Proving the ground-state spin of a 2×3 ladder as a site energy varies

The six sites have one orbital each, and the seven bonds are 1–2–3, 4–5–6, 1–4, 2–5 and 3–6. The Hamiltonian is H = −t Σ hᵢⱼ + U Σ nᵢ↑nᵢ↓, where hᵢⱼ = Σσ (c†ᵢσ cⱼσ + h.c.) hops along a bond. Here t = 1 and U = 12, so energies are in units of t.

Let H(λ) be this Hamiltonian with the energy of sites 1, 3 and 4 raised by λ. E(S) is the finite model's lowest energy with four electrons and total spin S. Which spin is lowest at each point of 0 ≤ λ ≤ 5?

Lower bounds are rounded down, intervals where the spin is proved are rounded inwards, and those that contain a crossing outwards. Percentages come from the printed intervals.

Values on a grid prove nothing in between, but each E is a minimum of functions linear in λ, and so is concave. It therefore lies above the chord through any two lower bounds, between their points, and below the straight line ⟨H(λ)⟩ of any one trial state, whose slope is that state's occupation of the shifted sites. The lower bounds below come from verified Cholesky factorizations (the numbers of multiplets are 105 for S = 0 and 105 for S = 1; 0.3 s in all), and the lines from the lowest state at each point, rounded upwards.

λ | E(0) ≥ | line above E(0) | E(1) ≥ | line above E(1) | other spins ≥
0 | −4.3062 | −4.3061 + 2.1678λ | −4.2018 | −4.2017 + 2.0357λ | −3.4143
0.5 | −3.2662 | −4.2614 + 1.9906λ | −3.2282 | −4.1587 + 1.8614λ | −2.5182
0.8 | −2.6854 | −4.1904 + 1.8814λ | −2.6845 | −4.0955 + 1.764λ | −2.0153
1 | −2.3164 | −4.1252 + 1.8089λ | −2.3380 | −4.0396 + 1.7017λ | −1.6929
1.4 | −1.6213 | −3.956 + 1.6678λ | −1.6811 | −3.8991 + 1.5844λ | −1.0767
2 | −0.6852 | −3.5191 + 1.4171λ | −0.7781 | −3.6398 + 1.431λ | −0.2158
2.8 | 0.3143 | −3.0092 + 1.187λ | 0.3018 | −3.28 + 1.2793λ | 0.8374
3 | 0.5499 | −2.9594 + 1.1699λ | 0.5548 | −3.1973 + 1.2508λ | 1.0876
3.6 | 1.2386 | −2.8221 + 1.1281λ | 1.2838 | −2.9768 + 1.1836λ | 1.8141
5 | 2.7685 | −2.5453 + 1.0628λ | 2.8704 | −2.5997 + 1.0941λ | 3.4131

The lines above E(0) from λ = 3.6 and 5 meet at λ ≈ 4.2389, at a height of 1.9598. The nearest rival chord, under E(1), is at 2.0079 there and clears both ends too, so S = 0 on that whole interval. Between λ = 3 and 2.8, the chord under E(1) minus the line −2.9594 + 1.1699λ above E(0) goes from 0.0045 to −0.01452, which gives S = 0 from 3 down to 2.953. Between λ = 1.4 and 1, the chord under E(0) minus the line −3.8991 + 1.5844λ above E(1) goes from 0.05964 to −0.0017, which gives S = 1 from 1.4 down to 1.012. The points were chosen one at a time, each near the middle of a long stretch that was still open. Using every interval's chords and the lines from its two ends, they decide this much:

point added | proved | share of the range left open
0 and 5 | S = 0 on (0, 0.13) and (4.72, 5) | 92%
2 | S = 0 on (0, 0.22) and (4.34, 5); S = 1 on (1.76, 2.33) | 71%
3 | S = 0 on (0, 0.22), (2.98, 3.37) and (3.93, 5); S = 1 on (1.76, 2.66) | 48%
1 | S = 0 on (0, 0.34), (2.98, 3.37) and (3.93, 5); S = 1 on (0.93, 1.3) and (1.54, 2.66) | 34%
0.5 | S = 0 on (0, 0.68), (2.98, 3.37) and (3.93, 5); S = 1 on (0.9, 1.3) and (1.54, 2.66) | 27%
3.6 | S = 0 on (0, 0.68) and (2.98, 5); S = 1 on (0.9, 1.3) and (1.54, 2.66) | 16%
2.8 | S = 0 on (0, 0.68) and (2.96, 5); S = 1 on (0.9, 1.3) and (1.54, 2.92) | 10%
1.4 | S = 0 on (0, 0.68) and (2.96, 5); S = 1 on (0.9, 2.92) | 5.2%
0.8 | S = 0 on (0, 0.805) and (2.953, 5); S = 1 on (0.814, 2.928) | 0.68%

The singlet and the triplet cross somewhere in 0.805 ≤ λ ≤ 0.814. At λ = 0.8 their lines' slopes are 1.8814 and 1.764, so raising λ favours the triplet. The triplet and the singlet cross somewhere in 2.928 ≤ λ ≤ 2.953. At λ = 3 their lines' slopes are 1.2508 and 1.1699, so raising λ favours the singlet.